Effective mass along ∇x from the ground state's density, in a centred rectangular lattice with plane group cm

In the infinite continuum, H = −∇² + (∇²√ρ)/√ρ has ground state √ρ, where

ρ = 1 + 0.3 C₁ + 0.35 C₂ − 0.4 C₃
C₁ = cos x cos y
C₂ = cos x sin y
C₃ = sin 2y

The coordinates are the phases of the reciprocal basis vectors, in which ∇² = ∂x² + 0.5∂y². For small k along ∇x the lowest band is φ|k|². Bound φ = m/m*, which is also a mean-field condensate's superfluid fraction at this density.

Bounds are rounded outwards (lower ones down, upper ones up). Percentages come from the printed numbers.

For periodic u, the state √ρ exp(iκ(x + u)) has energy κ²J, where J = ⟨ρ|∇(x + u)|²⟩ is a mean over the cell. The best u is exact to order κ², so φ = min J. Subdividing the cell proves 0.13 ≤ ρ ≤ 1.5, so φ ≥ 0.13. By Cauchy–Schwarz, any conserved current also gives a lower bound. A uniform one gives φ ≥ 1/⟨1/ρ⟩ ≥ 0.76, and straight streamlines (Leggett) the mean of each line's harmonic mean, φ ≥ 0.92. At fixed x, ρ averages to 1, so no u(x) improves on φ ≤ 1.

Any u has a residual r = ∇·ρ∇(x + u), and correcting it would lower J by exactly ⟨r (−∇·ρ∇)⁻¹ r⟩. Replacing ρ there by its extremes puts the minimum between J − R/0.13 and J − R/1.5, where R = ⟨r (−∇²)⁻¹ r⟩. These seven waves are needed, with −∇²f = tf:

wave | t | mean square
f₁ = sin x sin y | 1.5 | 1/4
f₂ = sin x cos y | 1.5 | 1/4
f₃ = sin 2x | 4 | 1/2
f₄ = sin x sin 3y | 5.5 | 1/4
f₅ = sin x cos 3y | 5.5 | 1/4
f₆ = sin 2x sin 2y | 6 | 1/4
f₇ = sin 2x cos 2y | 6 | 1/4

∇x·∇C₁ = −f₂, ∇x·∇C₂ = −f₁ and ∇x·∇C₃ = 0. So u = 0 has r = −0.35 f₁ − 0.3 f₂ and R = 0.35²×(1/4)/1.5 + 0.3²×(1/4)/1.5 ≈ 0.03542, giving 0.727 ≤ φ ≤ 0.977, which gains nothing from below. Next vary u in f₁ and f₂.

−∇·(C₁∇f₁) = (3/4) f₆
−∇·(C₂∇f₁) = (1/2) f₃ − (3/4) f₇
−∇·(C₃∇f₁) = (1/4) f₂ − (5/4) f₅
−∇·(C₁∇f₂) = (1/2) f₃ + (3/4) f₇
−∇·(C₂∇f₂) = (3/4) f₆
−∇·(C₃∇f₂) = (1/4) f₁ + (5/4) f₄

With coefficients c₁ and c₂, J = 1 + 0.175 c₁ + 0.15 c₂ + 0.375 c₁² − 0.05 c₁c₂ + 0.375 c₂². Near its minimum, u = −0.25 f₁ − 0.22 f₂ has J ≈ 0.9621 and
r = 0.003 f₁ + 0.005 f₂ + 0.07675 f₃ − 0.11 f₄ + 0.125 f₅ + 0.114 f₆ − 0.016125 f₇.
Then R ≈ 0.00255 (its largest parts being 29% from f₃, 28% from f₅ and 22% from f₄), so 0.942 ≤ φ ≤ 0.961. The best u has the symmetry of ∇x·∇ρ, and all such waves up to a cutoff give:

symmetrized waves in u | J ≤ | φ ≥ | φ ≤ | width/(1 − φ) | time
2 with t ≤ 1.5 | 0.963 | 0.942 | 0.961 | 45% | 0.6 ms
5 with t ≤ 5.5 | 0.9601 | 0.9500 | 0.9592 | 22% | 0.5 ms
11 with t ≤ 12 | 0.9585 | 0.9568 | 0.9583 | 3.6% | 0.6 ms
28 with t ≤ 25.5 | 0.958113 | 0.958031 | 0.958106 | 0.18% | 0.7 ms
63 with t ≤ 61.5 | 0.9580928 | 0.9580893 | 0.9580925 | 0.0076% | 6 ms
141 with t ≤ 133.5 | 0.95809188 | 0.95809183 | 0.95809188 | 0.00012% | 2 ms

So 1.04374123 ≤ m*/m ≤ 1.04374129. Second order in ρ − 1 gives 1 − 0.03542, which is provably too high, by about 15% of 1 − φ. Along ∇y, φ lies in [0.8814, 0.8815], so that direction is heavier.

Changing the modulation gives:

ρ | second order | certified φ
1 + 0.15 C₁ + 0.175 C₂ − 0.2 C₃ | 0.9911 | [0.9906, 0.9907]
1 − 0.15 C₁ − 0.175 C₂ + 0.2 C₃ | 0.9911 | [0.9913, 0.9914]
1 + 0.35 C₂ − 0.4 C₃ | 0.9796 | [0.9783, 0.9784]
1 + 0.3 C₁ − 0.4 C₃ | 0.9850 | [0.9841, 0.9842]
1 + 0.3 C₁ + 0.35 C₂ | 0.9646 | [0.9633, 0.9634]